Charge transfer with six strictly correlated electrons on 7 sites of a square lattice

A finite lattice model has six electrons, at most two per site. The sites are A (0,0), B (0,1), C (2,0), D (3,0), E (4,0), F (2,1), G (2,2):

  A   C D E
  B   F
      G

The Coulomb pair energy 60/r is rounded to w = 60, 42, 30, 27, 21, 20, 19, 15, 15 at squared distances r² = 1, 2, 4, 5, 8, 9, 10, 16, 17. A pair on one site has w = 90. For 0 ≤ x ≤ 1 the mean occupations are ρ = A 1, B 0.7, C 1.6 − x, D x, E 1, F 1.2, G 0.5. A plan is a mixture of configurations (lists of occupied sites) with these means, and V(x) is the least mean repulsion of any plan.

The pair energies are
   A  B  C  D  E  F  G
A 90 60 30 20 15 27 21
B    90 27 19 15 30 27
C       90 60 30 60 30
D          90 60 42 27
E             90 27 21
F                90 60
G                   90

Lower bounds. For a potential u on the sites, let c be the least of repulsion minus summed u over the 357 configurations. Averaging over a plan gives V(x) ≥ c + Σ u_i ρ_i(x), a line of slope u_D − u_C. Each u below is optimal at the stated x, and a configuration that attains c is in brackets.
1. At x = 0, u = (12, 15, 96, 60, 0, 93, 18) has c = 558 − 312 = 246 (ABCCEF) and Σuρ = 296.7 − 36x, so V ≥ 542.7 − 36x.
2. At x = 1, u = (0, 5, 64, 55, 29, 73, 13) has c = 522 − 226 = 296 (ABCDEF) and Σuρ = 229 − 9x, so V ≥ 525 − 9x.
3. Lines 1 and 2 cross at x ≈ 0.66, where u = (0, 5, 79, 55, 29, 88, 13) has c = 522 − 256 = 266 (ABCDEF) and Σuρ = 271 − 24x, so V ≥ 537 − 24x.
4. Lines 1 and 3 cross at x ≈ 0.48, where u = (0, 3, 84, 53, 27, 86, 11) has c = 522 − 253 = 269 (ABCDEF) and Σuρ = 272.2 − 31x, so V ≥ 541.2 − 31x.

Upper bounds. At both ends, and wherever the highest line changes, a plan attains it:
x = 0: 0.4 ABCEFF + 0.3 ACCEFG + 0.2 ABCCEG + 0.1 ABCCEF costs 0.4·555 + 0.3·561 + 0.2·483 + 0.1·558 = 542.7.
Lines 1 and 4, x = 1.5/5 = 0.3: 0.3 ABCDEF + 0.3 ACCEFG + 0.2 ABCEFF + 0.2 ABCEFG costs 0.3·522 + 0.3·561 + 0.2·555 + 0.2·480 = 531.9.
Lines 4 and 3, x = 4.2/7 = 0.6: 0.3 ABCDEF + 0.3 ACDEFG + 0.2 ABCEFF + 0.2 ABCEFG costs 0.3·522 + 0.3·530 + 0.2·555 + 0.2·480 = 522.6.
Lines 3 and 2, x = 12/15 = 0.8: 0.3 ABCDEF + 0.3 ACDEFG + 0.2 ABCEFG + 0.2 ABDEFF costs 0.3·522 + 0.3·530 + 0.2·480 + 0.2·531 = 517.8.
x = 1: 0.4 ABDEFF + 0.3 ACDEFG + 0.2 ABCDEG + 0.1 ABCDEF costs 0.4·531 + 0.3·530 + 0.2·462 + 0.1·522 = 516.
Mixing neighbouring plans attains it in between, so V is exact throughout. Its greatest sag below its end-to-end chord is 4.08, and relative to that the largest gap was 53% with 2 lines and 21% with 3.

At a kink two potentials are optimal, so their difference stops a combination of counts n from fluctuating:
x | slope | in every optimal plan
0.3 | −36 → −31 | 39n(E) + 5n(DFG) = 49
0.6 | −31 → −24 | 7n(C) + 2n(A) = 9
0.8 | −24 → −9 | n(CF) = 2
For any bias b between −24 and −9, V(x) − bx is least at x = 0.8.